Two-dimensional H in a strip of width 2: finding a lower bound with a short, complete proof

An electron moves in the xz plane at distance r from a charge 1 fixed at the origin, and at distance ρ from the z axis. A hard wall confines it to ρ ≤ 1. E is the ground-state energy. In atomic units
  H = −∇²/2 + V, with V = −1/r.
A large variational calculation gives E ≈ −1.73034 (computed). The task is to prove a lower bound without a basis set.

The configurations are 0 ≤ ρ ≤ r with ρ ≤ 1. The lowest state is unique and has no nodes, so it is a function of r and ρ². With Δ = ∇², off the axis,
  |∇r|² = 1, |∇ρ|² = 1, ∇r·∇ρ = ρ/r, Δr = 1/r, Δρ = 0.

The local energy of φ = exp(−S) is
  W = Hφ/φ = V + ΔS/2 − |∇S|²/2.
For any state ψ of this form, integration by parts gives ⟨ψ|H − W|ψ⟩ = ∫|∇ψ − ψ∇φ/φ|²/2 ≥ 0, so E ≥ inf W (Barta's inequality). Here S must be finite inside the region. It may have cusps, but no kink across a line, which would add a delta function to W. To be checked by hand, the proof must be short, so allow at most 20 terms in the numerator of W minus a constant, as one fraction in r and ρ. Limits are for ε → 0⁺. Proved bounds are rounded outwards.

A beam search adds simple terms to S one at a time, within that limit, with constants sized from the variational calculation. At each step it keeps up to three forms of S, judged by their gap to the computed E and the length of the numerator, and in all it tries about 55. The steps below retrace the start of the winning form, and show in hindsight that all but the last fall short of the final bound. Each new term is compared with others that are picked afterwards, from those that do clearly worse, or from the best few of those that are too long for the search.

Start with S = αr + β ln(1 − ρ²), for which
  W = (α − 2)/(2r) − α²/2 − β/(1 − ρ²) + 2αβρ²/(r(1 − ρ²)) − 2(β² + β)ρ²/(1 − ρ²)².
A search over simple configurations finds a few that bound inf W from above.
  At r = ε, ρ = ε (at the origin, perpendicular to the axis), εW tends to C₁ = α/2 − 1, which must not be negative.
  At r = 0.8, ρ = 0.6 (at 49° to the axis), W is W₁ = −α²/2 + 45αβ/32 − 225β²/128 + 5α/8 − 425β/128 − 5/4.
So inf W ≤ W₁ + 3C₁ = −α²/2 + 45αβ/32 − 225β²/128 + 17α/8 − 425β/128 − 17/4, which is concave. Whatever the coefficients, that is at most −1.95.

Some candidates for a term γf, with all the coefficients optimized (computed):
  f | terms in the numerator | best γ | inf W
  ρ²/(1 + r)² | 30 | −0.29 | −1.965
  ρ⁴ | 11 | 0.053 | −1.993
  ρ⁶ | 14 | 0.56 | −1.957
  ln(1 + r) | 12 | no gain (meaning under about 1% of what is left to gain)
  ρ² | 8 | −0.83 | −1.868
  ln(0.2 + ρ²) | 10 | −0.040 | −1.969
The winning form has f = ρ², for which Δf = 2, so that S = αr + β ln(1 − ρ²) + γρ².
The winning form has one more term, ln(0.05 + ρ²), which raises inf W to about −1.83 (computed). But no short proof is found beyond this step, so stop here.
This step's optimum has α ≈ 2.02, β ≈ −1.00 and γ ≈ −0.828. To leave room to round the coefficients, aim for E ≥ −1.88.

Round the coefficients to fractions one at a time, optimizing the rest again. Repeat with larger denominators, and keep the shortest proof found. With S = 2r − ln(1 − ρ²) − 4ρ²/5,
  ∂S/∂r = 2
  ∂S/∂ρ = 2ρ/(1 − ρ²) − 8ρ/5 = 2ρ(1 + 4ρ²)/(5(1 − ρ²))
  ΔS = 2/r − 8/5 + 2/(1 − ρ²) + 4ρ²/(1 − ρ²)²
Multiply W + 1.88 by D = 25r(1 − ρ²)², which is positive, one part at a time:
  D(V + 1.88) = −25 + 47r + 50ρ² − 94rρ² − 25ρ⁴ + 47rρ⁴
  DΔS/2 = 25 + 5r − 50ρ² + 65rρ² + 25ρ⁴ − 20rρ⁴
  D|∇S|²/2 = 50r(1 − ρ²)² + 20ρ²(1 + 4ρ²)(1 − ρ²) + 2rρ²(1 + 4ρ²)²
    = 50r + 20ρ² − 98rρ² + 60ρ⁴ + 66rρ⁴ − 80ρ⁶ + 32rρ⁶
  N = D(W + 1.88) = 2r − 20ρ² + 69rρ² − 60ρ⁴ − 39rρ⁴ + 80ρ⁶ − 32rρ⁶
Put r = ρ + v, with 0 ≤ ρ ≤ 1 and v ≥ 0. Then
  N = 2ρ + 2v − 20ρ² + 69ρ³ + 69ρ²v − 60ρ⁴ − 39ρ⁵ − 39ρ⁴v + 80ρ⁶ − 32ρ⁷ − 32ρ⁶v
    = ρN₁ + vN₂
  N₁ = 2 − 20ρ + 69ρ² − 60ρ³ − 39ρ⁴ + 80ρ⁵ − 32ρ⁶ = 2(1 − 5ρ + 4ρ²)²(1 − ρ²) + 5ρ²(1 + ρ)(1 − ρ)
  N₂ = 2 + 69ρ² − 39ρ⁴ − 32ρ⁶ = 37ρ²(1 − ρ²) + 2(1 + 16ρ²)(1 − ρ⁴)
In the final forms, every term is a product of squares and of factors that are nonnegative in the allowed ranges, so W ≥ −1.88 everywhere, and E ≥ −1.88.